Certified correlations of the spin-½ Heisenberg chain with a field along z and a field along x

Each site n ∈ ℤ has a spin Sₙ of length ½ (ħ = 1), and

H = Σₙ [Sₙ·Sₙ₊₁ − 0.75 Sᶻₙ − 0.5 Sˣₙ].

Bound the mean of O = Sₙ·Sₙ₊₁, averaged over n, in every ground state, and then other correlations.

Bounds, including those on probabilities, are rounded outwards (lower ones down, upper ones up). Widths and probabilities come from the printed bounds.

The spectrum of O runs from −0.75 to 0.25. A matrix-product state of bond dimension χ = 48 has energy at most U = −0.4928 per site. A ground state of H is a trial state for H + tΣₙO, so if that operator's energy is at least L(t), then t⟨O⟩ ≥ L(t) − U.

For t = 2, that operator is the sum of the translates of

K = 1.5 S₁·S₂ + 1.5 S₂·S₃ − 0.12 Sᶻ₁ − 0.51 Sᶻ₂ − 0.12 Sᶻ₃ − 0.08 Sˣ₁ − 0.34 Sˣ₂ − 0.08 Sˣ₃.

The lowest of the 8 levels of K is −1.5261. So ⟨O⟩ ≥ (−1.527 + 0.4928)/2 ≥ −0.518.

For t = −0.5, take

K = 0.5 S₁·S₂ − 0.375 Sᶻ₁ − 0.375 Sᶻ₂ − 0.25 Sˣ₁ − 0.25 Sˣ₂.

The lowest of the 4 levels of K is −0.375. So ⟨O⟩ ≤ (−0.375 + 0.4928)/(−0.5) ≤ −0.235.

Averaged over translations, any state's density matrix on S₁…S₆ has equal marginals on its first and last five spins. Minimizing the energy over all such matrices, at round values of t picked with hindsight from the optimization below, gives:

t | L(t) | ⟨O⟩
−1 | −0.451 | ≤ −0.041
−0.5 | −0.343 | ≤ −0.299
−0.2 | −0.4327 | ≤ −0.300
0.5 | −0.721 | ≥ −0.457
1 | −0.943 | ≥ −0.451
2 | −1.402 | ≥ −0.455

With t optimized for each side, and shown rounded, the interval closes as follows. Each row rests on separate certificates, which are not printed. At infinite t, H drops out, which leaves a bound on O alone, such as an end of its spectrum. Widths are fractions of the operator's spectral range.

cluster | L(0) | best t (lower, upper) | ⟨O⟩ | width | time
S₁S₂ | −0.75001 | ∞, −0.55 | −0.75 to −0.281 | 47% | 0.02 s
S₁S₂S₃ | −0.567 | ∞, −0.55 | −0.501 to −0.281 | 22% | 0.02 s
S₁…S₄ | −0.523 | ∞, −0.346 | −0.501 to −0.297 | 20% | 0.03 s
S₁…S₅ | −0.523 | 2.05, −0.3554 | −0.459 to −0.322 | 14% | 0.04 s
S₁…S₆ | −0.508 | 0.96, −0.38 | −0.450 to −0.324 | 13% | 0.2 s

Without any U, S₁…S₆ allows −0.468 to 0.25; with U = −0.351 (χ = 1), −0.468 to −0.023; with U = −0.482 (χ = 2), −0.460 to −0.297.

The same method bounds other means. The last two columns, from the density matrix that gives L(0) and from the trial state, are uncertified.

operator | spectral range | proved on S₁…S₆ | width | at L(0) | trial state
Sₙ·Sₙ₊₁ | 1 | −0.450 to −0.324 | 13% | −0.398 | −0.388
Sᶻₙ | 1 | 0.030 to 0.168 | 14% | 0.100 | 0.097
Sˣₙ | 1 | 0.002 to 0.137 | 14% | 0.067 | 0.065
SˣₙSˣₙ₊₁ | 0.5 | −0.174 to −0.086 | 18% | −0.134 | −0.130
SᶻₙSᶻₙ₊₁ | 0.5 | −0.161 to −0.065 | 19% | −0.116 | −0.115
SʸₙSʸₙ₊₁ | 0.5 | −0.183 to −0.109 | 15% | −0.148 | −0.142
SˣₙSˣₙ₊₂ | 0.5 | 0.007 to 0.123 | 23% | 0.061 | 0.057
SᶻₙSᶻₙ₊₂ | 0.5 | −0.008 to 0.094 | 20% | 0.036 | 0.039
SʸₙSʸₙ₊₂ | 0.5 | 0.016 to 0.143 | 25% | 0.081 | 0.071

These averages over n have consequences. The spins Sₙ and Sₙ₊₁ are entangled for at least some n, as −0.324 < −0.25, the limit for separable states, and form a singlet with mean probability 57.4 to 70.0%. The sign of ⟨SᶻₙSᶻₙ₊₂⟩ stays open.